An organic radical with 13 nuclei, in a field

An electron spin 1/2 has H = 400 Sᶻ + Σ A S·I (model values, MHz) with 3 × ¹H (I = 1/2, A = 40), 1 × ¹H (I = 1/2, A = 3), 3 × ¹H (I = 1/2, A = −5), 2 × ¹³C (I = 1/2, A = −50) and 4 × ²H (I = 1, A = −60). Bound the lowest energy E at M = Sᶻ + Σ Iᶻ = −5, 0 and 5.

Bounds are rounded outwards (lower ones down, upper ones up), and the pieces' minima and the coefficients in Hψ/ψ are rounded down. Gains and percentages come from the printed bounds.

A star of bonds has no sign problem, so by Perron–Frobenius each group's total spin K is maximal in the lowest state, K = (3/2, 1/2, 3/2, 1, 4). Give each a piece A S·K + βSᶻ − μm, with m = Sᶻ + Kᶻ. These sum to H − μM if Σβ = 400 + 4μ, and then E ≥ μM + the sum of their minima. Their lower Breit–Rabi levels are −A/4 − μm − ½√(A²(K+½)² + 2Aβm + β²), or AK/2 ± β/2 − μm in the stretched states m = ±(K+½). With μ = 0, β = (382, 18, 0, 0, 0) gives E ≥ −223.825 − 9.875 − 3.750 − 25.000 − 120.000 = −382.45 at every M.

Barta's bound is E ≥ min Hψ/ψ for any ψ > 0, with the off-diagonal elements made negative. View a group as 2K qubits with n up, and take ψ = Π zⁿ. To the diagonal energy, flip-flops add −Σ|A|z(2K − n)/2 with the electron up, and −Σ|A|n/(2z) with it down.

M = −5. The basis state Sᶻ = −1/2, Kᶻ = (3/2, 1/2, −3/2, −1, −4) gives E ≤ −(400 + 40×3/2 + 3×1/2 + 5×3/2 + 50×1 + 60×4)/2 = −379.5. With μ = −1.6 the minima are:
  A = 40, β = 396.7, at m = 1: −10 + 1.6 − ½√(80² + 31736 + 396.7²) ≥ −229.481
  A = 3, β = 19.8, at m = 0: −0.75 − ½√(3² + 19.8²) ≥ −10.763
  A = −5, β = −4.5, at m = −2 (stretched): −3.75 + 2.25 − 3.2 ≥ −4.700
  A = −50, β = −4.6, at m = −3/2 (stretched): −25 + 2.3 − 2.4 ≥ −25.100
  A = −60, β = −13.8, at m = −7/2: 15 − 5.6 − ½√(270² − 5796 + 13.8²) ≥ −120.306
So E ≥ −229.481 − 10.763 − 4.700 − 25.100 − 120.306 + 8 = −382.35. With z = (6.9, 6.35, 0.59, 0.935, 0.945), Hψ/ψ is at least:
  electron up, Σn = 3: −383.5 + 158n₁ + 11.025n₂ − 1.025n₃ − 1.625n₄ − 1.65n₅, least at (0, 0, 0, 0, 3): −388.45
  electron down, Σn = 4: −318 − 22.899n₁ − 1.737n₂ − 1.738n₃ − 1.738n₄ − 1.747n₅, least at (3, 0, 0, 0, 1): −388.444
So E ≥ −388.45 by Barta. Diagonalizing 77 states certifies [−381.62727, −381.62726], with ⟨Kᶻ⟩ ≈ (1.48, 0.50, −1.50, −1.00, −3.99).

M = 0. The basis state Sᶻ = −1/2, Kᶻ = (3/2, 1/2, 3/2, 1, −4) gives E ≤ −(400 + 40×3/2 + 3×1/2 − 5×3/2 − 50×1 + 60×4)/2 = −322. With μ = 15 the minima are:
  A = 40, β = 106.3, at m = 1: −10 − 15 − ½√(80² + 8504 + 106.3²) ≥ −105.938
  A = 3, β = 13.4, at m = 0: −0.75 − ½√(3² + 13.4²) ≥ −7.616
  A = −5, β = 23.5, at m = 1: 1.25 − 15 − ½√(10² − 235 + 23.5²) ≥ −23.964
  A = −50, β = 90, at m = −3/2 (stretched): −25 − 45 + 22.5 ≥ −47.500
  A = −60, β = 226.8, at m = −5/2: 15 + 37.5 − ½√(270² + 68040 + 226.8²) ≥ −166.805
So E ≥ −105.938 − 7.616 − 23.964 − 47.500 − 166.805 = −351.823. With z = (3.5, 17, 12, 2.3, 1.9), Hψ/ψ is at least:
  electron up, Σn = 8: −578.5 + 90n₁ + 27n₂ + 27.5n₃ + 32.5n₄ + 27n₅, least at (0, 1, 0, 0, 7): −362.5
  electron down, Σn = 9: −318 − 25.715n₁ − 1.589n₂ + 2.291n₃ + 14.13n₄ + 14.21n₅, least at (3, 1, 3, 2, 0): −361.601
So E ≥ −362.5 by Barta. Diagonalizing 190 states certifies [−339.986, −339.985], with ⟨Kᶻ⟩ ≈ (1.45, 0.50, 1.50, −0.42, −2.57).

M = 5. The basis state Sᶻ = −1/2, Kᶻ = (3/2, 1/2, 3/2, 1, 1) gives E ≤ −(400 + 40×3/2 + 3×1/2 − 5×3/2 − 50×1 − 60×1)/2 = −172. With μ = 26 the minima are:
  A = 40, β = 30.1, at m = 1: −10 − 26 − ½√(80² + 2408 + 30.1²) ≥ −85.280
  A = 3, β = 24.4, at m = 1 (stretched): 0.75 + 12.2 − 26 ≥ −13.050
  A = −5, β = 32.9, at m = 1: 1.25 − 26 − ½√(10² − 329 + 32.9²) ≥ −39.357
  A = −50, β = 96.9, at m = 1/2: 12.5 − 13 − ½√(75² − 4845 + 96.9²) ≥ −50.923
  A = −60, β = 319.7, at m = 1/2: 15 − 13 − ½√(270² − 19182 + 319.7²) ≥ −195.438
So E ≥ −85.280 − 13.050 − 39.357 − 50.923 − 195.438 + 130 = −254.048. With z = (3.07, 53.3, 33.6, 4.26, 3.72), Hψ/ψ is at least:
  electron up, Σn = 13: −1303.95 + 81.4n₁ + 81.45n₂ + 81.5n₃ + 81.5n₄ + 81.6n₅, least at (3, 1, 3, 2, 4): −244.4
  electron down, Σn = 14: −318 − 26.515n₁ − 1.529n₂ + 2.425n₃ + 19.131n₄ + 21.935n₅, least at (3, 1, 3, 2, 5): −243.862
So E ≥ −244.4 by Barta. Diagonalizing 77 states certifies [−231.027, −231.026], with ⟨Kᶻ⟩ ≈ (1.41, 0.50, 1.50, 0.57, 1.39).

Each bound's distance from the upper end of E's enclosure, relative to that end's gain below the basis state. The last two bounds optimize a log ψ that is quadratic in the n's:
M | gain | pieces | Barta | quadratic, lower | quadratic, upper
−5 | 2.12726 | 34% | 321% | −381.62752 (0.012%) | −381.62721 (<0.01%)
0 | 17.985 | 66% | 125% | −342.52 (14%) | −339.968 (0.095%)
5 | 59.026 | 39% | 23% | −232.49 (2.5%) | −231.019 (0.012%)